Barta's bound for the Heisenberg model on a 10-site fragment of the simple cubic lattice

For 10 spins 1/2, H = Σ Sᵢ·Sⱼ over 12 bonds: 1–2, 1–5, 2–8, 3–4, 4–5, 4–7, 5–6, 5–8, 6–9, 7–8, 8–9, 9–10. Bound the lowest energy E with total Sᶻ = 0, and the step from E to the lowest energy with Sᶻ = 1.

Bounds are rounded outwards (lower ones down, upper ones up) unless marked “about”. Errors and the step's range come from the printed bounds.

Rotating the sublattice {1,4,6,8,10} by π about z (Marshall) makes every exchange element −1/2, so E ≥ min Hψ/ψ for any ψ > 0 on the 252 configurations with 5 spins down. By Lieb–Mattis the ground state has spin (5 − 5)/2 = 0, so E is its energy. If a counts antiparallel bonds, ψ = 1 has Hψ/ψ = 3 − a. As a is at most 12 and averages 12×2×5×5/(10×9) = 20/3, −9 ≤ E ≤ −3.666.

Take ψ = tᵃ with t = 1.29. Exchanging an antiparallel bond's spins adds −½t^(the change in a) to the diagonal energy. The worst configuration at each a:
a | configurations | down spins of the worst | Hψ/ψ
12 | 2 | {2,3,5,7,9} | −3 − ½(3t⁻² + 2t⁻³ + 4t⁻⁴ + 2t⁻⁵ + t⁻⁶) ≥ −5.478
10 | 8 | {1,3,5,7,9} | −2 − ½(t² + 5t⁻² + 4t⁻³) ≥ −5.267
9 | 16 | {1,3,6,7,8} | −1.5 − ½(t + 1 + 2t⁻¹ + 5t⁻²) ≥ −4.923
8 | 48 | {1,3,7,8,9} | −1 − ½(t² + 2t + 4 + t⁻²) ≥ −5.423
7 | 60 | {2,3,6,7,8} | −0.5 − ½(2t² + 2t + 2 + t⁻¹) ≥ −4.842
6 | 56 | {2,3,7,8,9} | −½(t⁶ + t² + 2t + 2) ≥ −5.427
5 | 44 | {1,4,5,6,7} | 0.5 − ½(t⁴ + t³ + 3t²) ≥ −4.455
4 | 18 | {1,3,4,5,6} | 1 − ½(t⁶ + 2t³ + t²) ≥ −4.283
So E ≥ −5.478. Raising t worsens the row a = 6, and lowering it a = 12. Numerically, those values of a hold 5.3% and 26% of the true state's weight.

For comparison, H is the sum of the stars of 1, 2, 3 and 4 bonds around {1,4,6,8,10}, with the minima −(1 + 2)/4, −(2 + 2)/4, −(3 + 2)/4 and −(4 + 2)/4, so E ≥ −0.75 − 2×1 − 1.25 − 1.5 = −5.5.

The eigenvector certifies −4.82762 ≤ E ≤ −4.82761. Barta's and Rayleigh's bounds, each optimized, with parameters counted after symmetry and errors relative to that upper end:
  tᵃ (1 parameter): −5.462 (13%) and −4.625 (4.2%)
  a factor per bond (7 parameters): −5.123 (6.1%) and −4.765 (1.3%)
  + pairs at distance 2 (15 parameters): −5.015 (3.9%) and −4.793 (0.72%)
  + all pairs (20 parameters): −4.945 (2.4%) and −4.811 (0.34%)
Rayleigh's best t is about 1.435, and at its unrounded value Barta's bound is about −7.8.

With 4 spins down, such functions give [−4.757, −4.5795]. So by them alone the singlet–triplet gap lies between −4.757 + 4.811 = 0.054 and −4.5795 + 4.945 = 0.3655. That sector's eigenvector certifies [−4.58908, −4.58907], and the two eigenvectors narrow the difference to [0.23853, 0.23855].